The dipole moment μ_z of thioformaldehyde from energy bounds alone

Thioformaldehyde, H₂CS, is planar (yz), with C–S in that order along the twofold axis z. It has C–H = 1.10 Å, C–S = 1.61 Å and ∠HCS = 123°. Ĥ is the Coulomb Hamiltonian of 10 electrons (14 more are frozen) in 8 orbitals: 6a₁² 2b₂² 7a₁² 2b₁² 3b₂² of Hartree–Fock (RHF) in cc-pVDZ, and the span of their 3 most occupied MP2 natural virtuals. Its rounded integrals define a finite-basis problem, not the continuum one. Energies are in mEh, with totals counted from E(RHF) = −436.529 Eh. The Fock levels are 6a₁ −809 (38% on C), 2b₂ −633 (53% on C), 7a₁ −538 (64% on S), 2b₁ −415 (59% on S), 3b₂ −348 (91% on S), 3b₁ 124 (58% on C), 8a₁ 456 (56% on S) and 4b₂ 547. Percentages are uncertified weights of orbitals on sets of like atoms and, below, of vectors in excitations i → a of the RHF determinant (only the largest are listed).

ψ is the lowest of 326 ¹A₁ states (in C₂v), and A is the dipole moment μ_z, Σqz over all charges q, about the centre of nuclear charge (in D). Operators are projected on these states. Enclose ⟨A⟩ in ψ from the concavity of the lowest energy of Ĥ + λA, using a sharp floor under the second level and these trial states, found anew at each λ in fixed orbitals: Ritz vectors in the Hartree–Fock determinant's Krylov spaces. Bounds are rounded outwards. Widths are taken from the printed bounds; other table entries, intermediate steps and diagnostics use unrounded values.

As exceptions, the worked example's bounds on ⟨A⟩, its δ, each λ* and ratios quoted in the text come from the printed numbers. The Ritz bound U is rounded up, and Temple's L down.

Shell by shell, RHF gives −14.752 (frozen electrons) + 2×3.262 (6a₁) + 2×5.576 (2b₂) − 2×1.098 (7a₁) + 2×0.471 (2b₁) − 2×1.884 (3b₂) ≈ −2.10. A's spectrum lies between A₋ = −33.4 and A₊ = 26. With ψ as a trial state, the lowest ¹A₁ level of Ĥ + λ(A + 2.1) obeys E₀(λ) ≤ E₀(0) + λ(⟨A⟩ + 2.1). So ⟨A⟩ is enclosed by a Ritz bound U ≥ E₀(0) and Temple's L = E − σ²/(β − E) ≤ E₀(±λ), where E and σ are a trial state's mean energy and spread. β is the second level (at λ = 0, 84% 2b₁ → 3b₁) rounded down, and is proved by an untimed Cholesky factorization after lifting the lowest state. λ is in mEh per D.

Krylov 4 (4 functions) has U = −64.64. At λ = 10, L = −68.137 − 41.512²/(253 + 68.137) ≈ −73.51, so ⟨A⟩ ≥ −2.1 + (−73.51 + 64.64)/10 ≈ −3.0. At λ = −10, L = −73.290 − 47.241²/(263 + 73.290) ≈ −79.93, so ⟨A⟩ ≤ −2.1 + (−64.64 + 79.93)/10 ≈ −0.5.
λ | E | σ | β | L | ⟨A⟩
−50 | −224.40 | 115 | 68 | −269.97 | ≤ 2.1
−20 | −93.90 | 59.4 | 240 | −104.46 | ≤ −0.1
−10 | −73.29 | 47.2 | 263 | −79.93 | ≤ −0.5
−5 | −67.45 | 43.0 | 267 | −72.99 | ≤ −0.4
−2 | −65.40 | 41.2 | 267 | −70.51 | ≤ 0.9
0 | −64.64 | 40.3 | 266 | −69.57 | –
2 | −64.37 | 39.8 | 265 | −69.19 | ≥ −4.4
5 | −64.87 | 39.7 | 261 | −69.72 | ≥ −3.2
10 | −68.14 | 41.5 | 253 | −73.51 | ≥ −3.0
20 | −83.71 | 52.1 | 227 | −92.44 | ≥ −3.5
50 | −201.27 | 118 | 103 | −247.36 | ≥ −5.8

Summed over excited states, the uncertified curvature −E₀″(0) is χ = 2×2.31²/332 (84% 2b₁ → 3b₁) + 2×1.39²/593 (64% 3b₂ → 4b₂) + 2×4.94²/767 (47% 7a₁ → 8a₁) + 2×2.41²/773 (77% 2b₁ 3b₂ → 3b₁ 4b₂) + … ≈ 0.125. If the uncertainty δ = U − L(0) = 4.93 and χ stayed constant, ±λ would give a width of 2δ/λ + χλ, which is least, 2.2, at λ* = √(9.86/0.125) ≈ 8.9. Of the actual 2.5, rounding aside, about 52% comes from curvature, 39% from the errors of L and the rest from the error of U. Upper bounds E cannot replace L: doing so at λ = ±0.2 would claim [−1.854, −1.830], and miss the true −1.818.

For each trial space, trying round λ in a range set by λ*, the excitation gap and A's spread, and with the width in units of 0.280, the distance from RHF's −2.098 to the uncertified true −1.818:
trial | dimension | ms each | δ | λ* | best λ tried | lower | upper | width
RHF | 1 | <0.1 | 330 | 73 | ±20 | −27 | 22 | 180
Krylov 2 | 2 | 0.2 | 40 | 25 | ±20 | −6.7 | 2.3 | 32
Krylov 4 | 4 | 0.3 | 4.9 | 8.9 | ±10 | −3.0 | −0.5 | 8.9
Krylov 6 | 6 | 0.3 | 0.49 | 2.8 | ±2 | −2.17 | −1.42 | 2.7
Krylov 8 | 8 | 0.4 | 0.041 | 0.81 | ±1 | −1.93 | −1.71 | 0.79
Krylov 12 | 12 | 0.6 | 0.00088 | 0.12 | ±0.1 | −1.834 | −1.803 | 0.11

From Krylov 4 to Krylov 12, δ shrinks 5600-fold and the width 81-fold. The RHF value, −2.0979, is first excluded by Krylov 8, and Krylov 12 proves that correlation in this space raises ⟨A⟩ by 0.263 to 0.295 D. ⟨A⟩ is negative, as Krylov 4 is the first to prove. Of the uncertified shift, 0.280, changes of occupation (chiefly 7a₁ −0.026, 2b₁ −0.071, 3b₁ +0.076, 8a₁ +0.025 and 4b₂ +0.014) supply 0.058. The other 0.222 is off-diagonal, A_pq times the density matrix, with its largest terms from 2b₁–3b₁ (2×3.67×0.0186 ≈ 0.14), 3b₂–4b₂ (2×2.70×0.0196 ≈ 0.11) and 7a₁–8a₁ (2×2.92×(−0.00773) ≈ −0.045).

Varying C–H, with new orbitals, Krylov 12 gives:
C–H | RHF value | β − U | δ | λ | lower | upper
1.00 Å | −2.16 | 333 | 0.0015 | ±0.2 | −1.951 | −1.912
1.10 Å | −2.1 | 332 | 0.00088 | ±0.1 | −1.834 | −1.803
1.30 Å | −1.87 | 325 | 0.00073 | ±0.1 | −1.519 | −1.489
1.50 Å | −1.53 | 304 | 0.0016 | ±0.1 | −1.101 | −1.052
1.80 Å | −0.85 | 211 | 0.0079 | ±0.2 | −0.20 | −0.07

So ⟨A⟩ rises at each step from 1.00 Å to 1.80 Å.